Anticommutators of three-fermion operators for the Hubbard model on an infinite diamond chain

The number of electrons is free. h is the hopping below for each spin, plus U(n↑ − ½)(n↓ − ½) on each site of one cell. H is the sum of h over all shifts of the site numbers by multiples of 3. Enclose the ground-state energy per cell, e₀, for
  (a) the hopping (−3c₁†c₂ − 3c₁†c₃ − 4c₂†c₃ − c₂†c₄ − c₃†c₄ + h.c.), with U = 24
  (b) the hopping (−3c₁†c₂ − 3c₁†c₃ − c₂†c₃ − c₂†c₄ − c₃†c₄ + h.c.), with U = 8
  (c) the hopping (−c₁†c₂ − c₁†c₃ − 2c₂†c₃ − c₂†c₄ − c₃†c₄ + h.c.), with U = 24
  (d) the hopping (−c₁†c₂ − c₁†c₃ − 4c₂†c₃ − c₂†c₄ − c₃†c₄ + h.c.), with U = 8

Bounds are rounded outwards (lower ones down, upper ones up). Percentages come from the rounded numbers as printed.

(a) For the annihilator χ of one site and spin, let ζ = 2n − 1 for the opposite spin there. Let η be (U/8)ζχ plus each neighbour's annihilator times a share of that bond's hopping. Then η†η + ηη† is the number r², the sum of the squared coefficients. With A = rχ + η and B = rχ − η, A†A + BB† = 2r(r + K), where K is the site's shares of the bonds plus half its interaction. So K ≥ −r. Take, for one translate of each site,
  at c₄, η = 3ζc₄ − (1/2)c₂ − (1/2)c₃ − (3/2)c₅ − (3/2)c₆, r² = 9 + 1/4 + 1/4 + 9/4 + 9/4 = 14
  at c₂, η = 3ζc₂ − (3/2)c₁ − 2c₃ − (1/2)c₄, r² = 9 + 9/4 + 4 + 1/4 = 31/2
  at c₃, η = 3ζc₃ − (3/2)c₁ − 2c₂ − (1/2)c₄, r² = 9 + 9/4 + 4 + 1/4 = 31/2
Each bond's two shares add up to its hopping, so H is the sum of the K over sites and spins, and e₀ ≥ −2(√14 + √62/2 + √62/2) = −2√14 − 2√62 ≥ −23.2314.

For an upper bound, use a product of dimers, between which hopping has mean 0. A dimer with hopping t and repulsions U and U′ has the ground-state energy −√(4t² + (U + U′)²/16), and a lone electron has −U/4. Take the dimer 2–3 in every cell, and one electron on each remaining site. Then e₀ ≤ −√(64 + 144) − 6 = −6 − 4√13 ≤ −20.4222.

Hence −23.2314 ≤ e₀ ≤ −20.4222, a gap of 116% of the trial energy's depth below the level of separate atoms (at −18).

(b) Take, for one translate of each site,
  at c₄, η = ζc₄ − (1/2)c₂ − (1/2)c₃ − 2c₅ − 2c₆, r² = 1 + 1/4 + 1/4 + 4 + 4 = 19/2
  at c₂, η = ζc₂ − c₁ − (1/2)c₃ − (1/2)c₄, r² = 1 + 1 + 1/4 + 1/4 = 5/2
  at c₃, η = ζc₃ − c₁ − (1/2)c₂ − (1/2)c₄, r² = 1 + 1 + 1/4 + 1/4 = 5/2
So e₀ ≥ −2(√38/2 + √10/2 + √10/2) = −2√10 − √38 ≥ −12.4890.

Take the dimer 1–2 in every cell, and one electron on each remaining site. Then e₀ ≤ −√(36 + 16) − 2 = −2 − 2√13 ≤ −9.2111.

Hence −12.4890 ≤ e₀ ≤ −9.2111, a gap of 102% of the trial energy's depth below the level of separate atoms (at −6).

(c) Take, for one translate of each site,
  at c₄, η = 3ζc₄ − (1/2)c₂ − (1/2)c₃ − (1/2)c₅ − (1/2)c₆, r² = 9 + 1/4 + 1/4 + 1/4 + 1/4 = 10
  at c₂, η = 3ζc₂ − (1/2)c₁ − c₃ − (1/2)c₄, r² = 9 + 1/4 + 1 + 1/4 = 21/2
  at c₃, η = 3ζc₃ − (1/2)c₁ − c₂ − (1/2)c₄, r² = 9 + 1/4 + 1 + 1/4 = 21/2
So e₀ ≥ −2(√10 + √42/2 + √42/2) = −2√10 − 2√42 ≥ −19.2861.

Take the dimer 2–3 in every cell, and one electron on each remaining site. Then e₀ ≤ −√(16 + 144) − 6 = −6 − 4√10 ≤ −18.6491.

Hence −19.2861 ≤ e₀ ≤ −18.6491, a gap of 98% of the trial energy's depth below the level of separate atoms (at −18).

(d) Take, for one translate of each site,
  at c₄, η = ζc₄ − (1/2)c₂ − (1/2)c₃ − (1/2)c₅ − (1/2)c₆, r² = 1 + 1/4 + 1/4 + 1/4 + 1/4 = 2
  at c₂, η = ζc₂ − (1/2)c₁ − 2c₃ − (1/2)c₄, r² = 1 + 1/4 + 4 + 1/4 = 11/2
  at c₃, η = ζc₃ − (1/2)c₁ − 2c₂ − (1/2)c₄, r² = 1 + 1/4 + 4 + 1/4 = 11/2
So e₀ ≥ −2(√2 + √22/2 + √22/2) = −2√2 − 2√22 ≥ −12.2093.

Take the dimer 2–3 in every cell, and one electron on each remaining site. Then e₀ ≤ −√(64 + 16) − 2 = −2 − 4√5 ≤ −10.9442.

Hence −12.2093 ≤ e₀ ≤ −10.9442, a gap of 26% of the trial energy's depth below the level of separate atoms (at −6).